Density-matrix bounds for isocyanoacetylene (HCCNC) as C2–C1–H bends, (8e, 8o)

The model geometry is linear, with these bond lengths in Å: C1–C2 1.21; C2–N 1.31; C3–N 1.18; C1–H 1.07. From there the angle C2–C1–H is set to θ = 90°, 105°, 120°, 135°, 150°, 165° and 180°, the two arms turning rigidly. At each point H is the Coulomb Hamiltonian of 8 electrons in the 8 natural orbitals of a ¹A′ CASSCF/cc-pVDZ solution, with 9 inner orbitals (8 a′, 1 a″) kept full. This finite model is defined by its integrals in double precision, and its lower bounds say nothing about the continuum.

Orbitals at 165° (Cs labels; main atomic weights):
1 (a′): σ(C1–C2); C1 2s 37%, C2 2p 24%, C2 2s 23%
2 (a′): σ(C1–H); C1 2p 48%, H 1s 36%
3 (a″): π(C1–C2); C1 2p 50%, C2 2p 48%
4 (a′): in-plane π(C1–C2); C1 2p 49%, C2 2p 47%
5 (a′): in-plane π*(C1–C2); C1 2p 47%, C2 2p 46%
6 (a″): π*(C1–C2); C1 2p 50%, C2 2p 46%
7 (a′): σ*(C1–C2, C1–H); C1 2s 44%, H 1s 27%
8 (a′): σ*(C1–C2, C1–H); C1 2p 39%, H 1s 29%, C2 2s 26%

E(θ) is H's lowest singlet eigenvalue, in millihartree (mEh) from −168.520 hartree. The correlation energy will mean its depth below the restricted Hartree–Fock solution of H that is reached from Φ, the closed-shell determinant of these orbitals with most weight in that state. How do the lower bounds hold up along this path, and do MP2 or coupled cluster fall below them?

Energy bounds are rounded outwards (lower ones down, upper ones up), and MP2, CCSD and CCSD(T) energies towards E. The bounds' gaps, and the percentages that follow, come from the printed numbers.

⟨H⟩ is linear in the one- and two-electron density matrices (the moments), so its minimum under conditions that every state obeys is a lower bound, here certified in interval arithmetic. The minimizing moments are called the optimum. With annihilators a, occupations n = a†a and their total N, ⟨B†B⟩ ≥ 0 for any linear combination B of monomials aa (D), a†a† (Q) or a†a (G). For aaa (T1) or a†aa (T2), the three-electron terms cancel in ⟨B†B + BB†⟩ ≥ 0. The moments are spin-invariant, and obey the sum rules ⟨X(N − 8)⟩ = ⟨XS_z⟩ = 0 for X = 1 or a†a.

Full CI gives the trial state Ψ (¹A′), which is numerically exact, so the gaps below are the lower bounds' own slack.
θ | natural occupations | weight of Φ | correlation energy | E ≤
90° | 1.99 1.97 1.94 1.93 0.07 0.06 0.02 0.01 | 0.92 | 124 | −57.146
105° | 1.99 1.97 1.94 1.92 0.08 0.06 0.02 0.02 | 0.91 | 130 | −79.769
120° | 1.99 1.97 1.94 1.92 0.08 0.06 0.02 0.02 | 0.91 | 131 | −98.676
135° | 1.98 1.98 1.94 1.92 0.08 0.06 0.02 0.02 | 0.92 | 131 | −112.943
150° | 1.98 1.98 1.94 1.93 0.07 0.06 0.02 0.02 | 0.92 | 129 | −122.829
165° | 1.98 1.98 1.94 1.94 0.06 0.06 0.02 0.01 | 0.92 | 128 | −128.689
180° | 1.98 1.98 1.94 1.94 0.06 0.06 0.03 0.01 | 0.92 | 128 | −130.654

Lower bounds, with each gap as a share of the correlation energy:
θ | DQ | DQG | DQG+T1 | DQG+T1+T2
90° | −723 (537%) | −77.5 (16%) | −64.17 (5.7%) | −58.020 (0.70%)
105° | −726 (497%) | −98.32 (14%) | −86.21 (5.0%) | −80.681 (0.70%)
120° | −726 (479%) | −115.99 (13%) | −104.69 (4.6%) | −99.591 (0.70%)
135° | −729 (470%) | −129.24 (12%) | −118.62 (4.3%) | −113.839 (0.68%)
150° | −732 (472%) | −138.34 (12%) | −128.23 (4.2%) | −123.695 (0.67%)
165° | −735 (474%) | −143.70 (12%) | −133.89 (4.1%) | −129.528 (0.66%)
180° | −737 (474%) | −145.48 (12%) | −135.78 (4.0%) | −131.484 (0.65%)
mean seconds | 0.1 | 0.2 | 0.5 | 4.0

Next is the DQG optimum, uncertified. An eigenvalue is the least value of a condition's mean square over B with coefficients of norm 1 (– if above −10⁻⁵).
θ | DQG gap | largest difference from Ψ's occupations | T1 eigenvalue | T2 eigenvalue | gap closed by T1
90° | 20.354 | 0.013 | −0.011 | −0.016 | 65%
105° | 18.551 | 0.015 | −0.011 | −0.015 | 65%
120° | 17.314 | 0.016 | −0.0094 | −0.013 | 65%
135° | 16.297 | 0.015 | −0.0085 | −0.012 | 65%
150° | 15.511 | 0.012 | −0.0080 | −0.011 | 65%
165° | 15.011 | 0.0096 | −0.0078 | −0.011 | 65%
180° | 14.826 | 0.0084 | −0.0075 | −0.011 | 65%

At 90°, where the DQG gap is largest in mEh, Ψ has the leading weights |22220000⟩ 0.918, |22202000⟩ 0.018, |22111100⟩ 0.017 (digits are occupations of that point's natural orbitals, in order). The DQG optimum violates T1, for example on orbitals 2 [σ(C1–C2, C1–H)], 4 [in-plane π(C1–C2)], 5 [in-plane π*(C1–C2)] and 7 [σ*(C1–C2, C1–H)]. Take B₁ = a₇↑a₅↑a₂↓ and B₂ = a₅↓a₅↑a₄↑ (braces are anticommutators).
rounded mean of | Ψ | DQG
{B₁†, B₁} = n₂↓n₅↑n₇↑ + (1−n₂↓)(1−n₅↑)(1−n₇↑) = 1 − n₂↓ − n₅↑ − n₇↑ + n₂↓n₅↑ + n₂↓n₇↑ + n₅↑n₇↑ | 0.0072 | 0.0056
{B₂†, B₂} = n₄↑n₅↑n₅↓ + (1−n₄↑)(1−n₅↑)(1−n₅↓) | 0.0044 | 0.0013
{B₁†, B₂} = [n₅↑ + (1−n₅↑)]a†₂↓a†₇↑a₅↓a₄↑ = a†₂↓a†₇↑a₅↓a₄↑ | 0.0019 | 0.0048
In the last column the cross term's size exceeds the Cauchy–Schwarz limit √(0.0056×0.0013) = 0.0027. For B = B₁ − B₂, ⟨B†B + BB†⟩ = 0.0056 + 0.0013 − 2×0.0048 = −0.0027, against 0.0078 in Ψ. Alone, this 2×2 block gains next to nothing.

That optimum also violates T2, for example on orbitals 4 [in-plane π(C1–C2)], 5 [in-plane π*(C1–C2)], 6 [π*(C1–C2)] and 8 [σ*(C1–C2, C1–H)]. Take B₁ = a†₆↓a₆↑a₅↑, B₂ = a†₄↓a₅↑a₄↑ and B₃ = a†₈↓a₈↑a₅↑.
rounded mean of | Ψ | DQG
{B₁†, B₁} = n₅↑n₆↑(1−n₆↓) + (1−n₅↑)(1−n₆↑)n₆↓ = n₆↓ + n₅↑n₆↑ − n₅↑n₆↓ − n₆↑n₆↓ | 0.0078 | 0.0056
{B₂†, B₂} = n₄↑(1−n₄↓)n₅↑ + (1−n₄↑)n₄↓(1−n₅↑) | 0.0044 | 0.0052
{B₃†, B₃} = n₅↑n₈↑(1−n₈↓) + (1−n₅↑)(1−n₈↑)n₈↓ | 0.0038 | 0.0018
{B₁†, B₂} = −[n₅↑ + (1−n₅↑)]a†₄↓a†₆↑a₆↓a₄↑ = −a†₄↓a†₆↑a₆↓a₄↑ | −0.0028 | −0.0054
{B₁†, B₃} = [n₅↑ + (1−n₅↑)]a†₆↑a†₈↓a₈↑a₆↓ = a†₆↑a†₈↓a₈↑a₆↓ | −0.0013 | −0.0022
{B₂†, B₃} = −[n₅↑ + (1−n₅↑)]a†₄↑a†₈↓a₈↑a₄↓ = −a†₄↑a†₈↓a₈↑a₄↓ | −0.0001 | −0.0009
For B = B₁ + B₂ + B₃, the last column gives ⟨B†B + BB†⟩ = 0.0056 + 0.0052 + 0.0018 − 2×0.0054 − 2×0.0022 − 2×0.0009 = −0.0044, against 0.0076 in Ψ. Alone, this 3×3 block gains next to nothing.

At 165°, Ψ has the leading weights |22220000⟩ 0.922, |22111100⟩ 0.018, |22202000⟩ 0.016. The DQG optimum violates T2, for example on orbitals 2 [σ(C1–H)], 4 [in-plane π(C1–C2)], 5 [in-plane π*(C1–C2)] and 8 [σ*(C1–C2, C1–H)]. Take B₁ = a†₈↓a₅↓a₂↑ and B₂ = a†₂↓a₄↓a₂↑.
rounded mean of | Ψ | DQG
{B₁†, B₁} = n₂↑n₅↓(1−n₈↓) + (1−n₂↑)(1−n₅↓)n₈↓ = n₈↓ + n₂↑n₅↓ − n₂↑n₈↓ − n₅↓n₈↓ | 0.0331 | 0.0363
{B₂†, B₂} = n₂↑(1−n₂↓)n₄↓ + (1−n₂↑)n₂↓(1−n₄↓) | 0.0039 | 0.0011
{B₁†, B₂} = [n₂↑ + (1−n₂↑)]a†₂↓a†₅↓a₈↓a₄↓ = a†₂↓a†₅↓a₈↓a₄↓ | 0.0078 | 0.0104
In the last column the cross term's size exceeds the Cauchy–Schwarz limit √(0.0363×0.0011) = 0.0063. For B = B₁ − 3B₂, ⟨B†B + BB†⟩ = 0.0363 + 9×0.0011 − 6×0.0104 = −0.0162, against 0.0214 in Ψ. Alone, this 2×2 block gives E ≥ −143.60, closing 0.7% of the gap.

That optimum also violates T1, for example on orbitals 2 [σ(C1–H)] and 7, 8 [σ*(C1–C2, C1–H)]. Take B₁ = a₇↓a₇↑a₂↑ and B₂ = a₈↓a₈↑a₂↑.
rounded mean of | Ψ | DQG
{B₁†, B₁} = n₂↑n₇↑n₇↓ + (1−n₂↑)(1−n₇↑)(1−n₇↓) = 1 − n₂↑ − n₇↑ − n₇↓ + n₂↑n₇↑ + n₂↑n₇↓ + n₇↑n₇↓ | 0.0064 | 0.0022
{B₂†, B₂} = n₂↑n₈↑n₈↓ + (1−n₂↑)(1−n₈↑)(1−n₈↓) | 0.0039 | 0.0014
{B₁†, B₂} = [n₂↑ + (1−n₂↑)]a†₇↑a†₇↓a₈↓a₈↑ = a†₇↑a†₇↓a₈↓a₈↑ | 0.0027 | 0.0033
In the last column the cross term's size exceeds the Cauchy–Schwarz limit √(0.0022×0.0014) = 0.0018. For B = B₁ − B₂, ⟨B†B + BB†⟩ = 0.0022 + 0.0014 − 2×0.0033 = −0.0030, against 0.0049 in Ψ. Alone, this 2×2 block gives E ≥ −143.61, closing 0.6% of the gap.

At 180°, Ψ has the leading weights |22220000⟩ 0.923, |22111100⟩ 0.018, |22022000⟩ 0.014. The DQG optimum violates T1, for example on orbitals 2 [σ(C1–H)] and 7, 8 [σ*(C1–C2, C1–H)]. Take B₁ = a₈↓a₈↑a₂↑ and B₂ = a₇↓a₇↑a₂↑.
rounded mean of | Ψ | DQG
{B₁†, B₁} = n₂↑n₈↑n₈↓ + (1−n₂↑)(1−n₈↑)(1−n₈↓) = 1 − n₂↑ − n₈↑ − n₈↓ + n₂↑n₈↑ + n₂↑n₈↓ + n₈↑n₈↓ | 0.0040 | 0.0016
{B₂†, B₂} = n₂↑n₇↑n₇↓ + (1−n₂↑)(1−n₇↑)(1−n₇↓) | 0.0056 | 0.0011
{B₁†, B₂} = [n₂↑ + (1−n₂↑)]a†₈↑a†₈↓a₇↓a₇↑ = a†₈↑a†₈↓a₇↓a₇↑ | 0.0028 | 0.0036
In the last column the cross term's size exceeds the Cauchy–Schwarz limit √(0.0016×0.0011) = 0.0013. For B = B₁ − B₂, ⟨B†B + BB†⟩ = 0.0016 + 0.0011 − 2×0.0036 = −0.0045, against 0.0040 in Ψ. Alone, this 2×2 block, the better of two tried, gives E ≥ −145.29, closing 1.3% of the gap.

MP2, CCSD (iterated from the CISD amplitudes) and CCSD(T) are floating-point values for the same H, on the restricted Hartree–Fock solution that Φ relaxes to.
θ | HOMO–LUMO gap (hartree) | MP2 | CCSD | CCSD(T)
90° | 0.66 | −40.5 | −54.6 | −56.06
105° | 0.64 | −63.5 | −77.4 | −78.54
120° | 0.64 | −83.4 | −96.6 | −97.39
135° | 0.67 | −98.5 | −111.16 | −111.67
150° | 0.70 | −108.8 | −121.24 | −121.62
165° | 0.74 | −114.8 | −127.21 | −127.53
180° | 0.76 | −116.8 | −129.21 | −129.51
All the values shown lie above the upper bounds, and so above E.

One point's lower bound and another's upper bound enclose E(90°) − E(180°), which the trial energies put at 73.508.
conditions | at least | at most | width over that
DQG | −77.5 − (−130.654) = 53.154 | −57.146 − (−145.48) = 88.334 | 48%
DQG+T1 | −64.17 − (−130.654) = 66.484 | −57.146 − (−135.78) = 78.634 | 17%
DQG+T1+T2 | −58.020 − (−130.654) = 72.634 | −57.146 − (−131.484) = 74.338 | 2.3%
DQG+T1+T2 proves that 180° is the lowest of these points in this orbital space, whereas DQG+T1 cannot rule out 165°.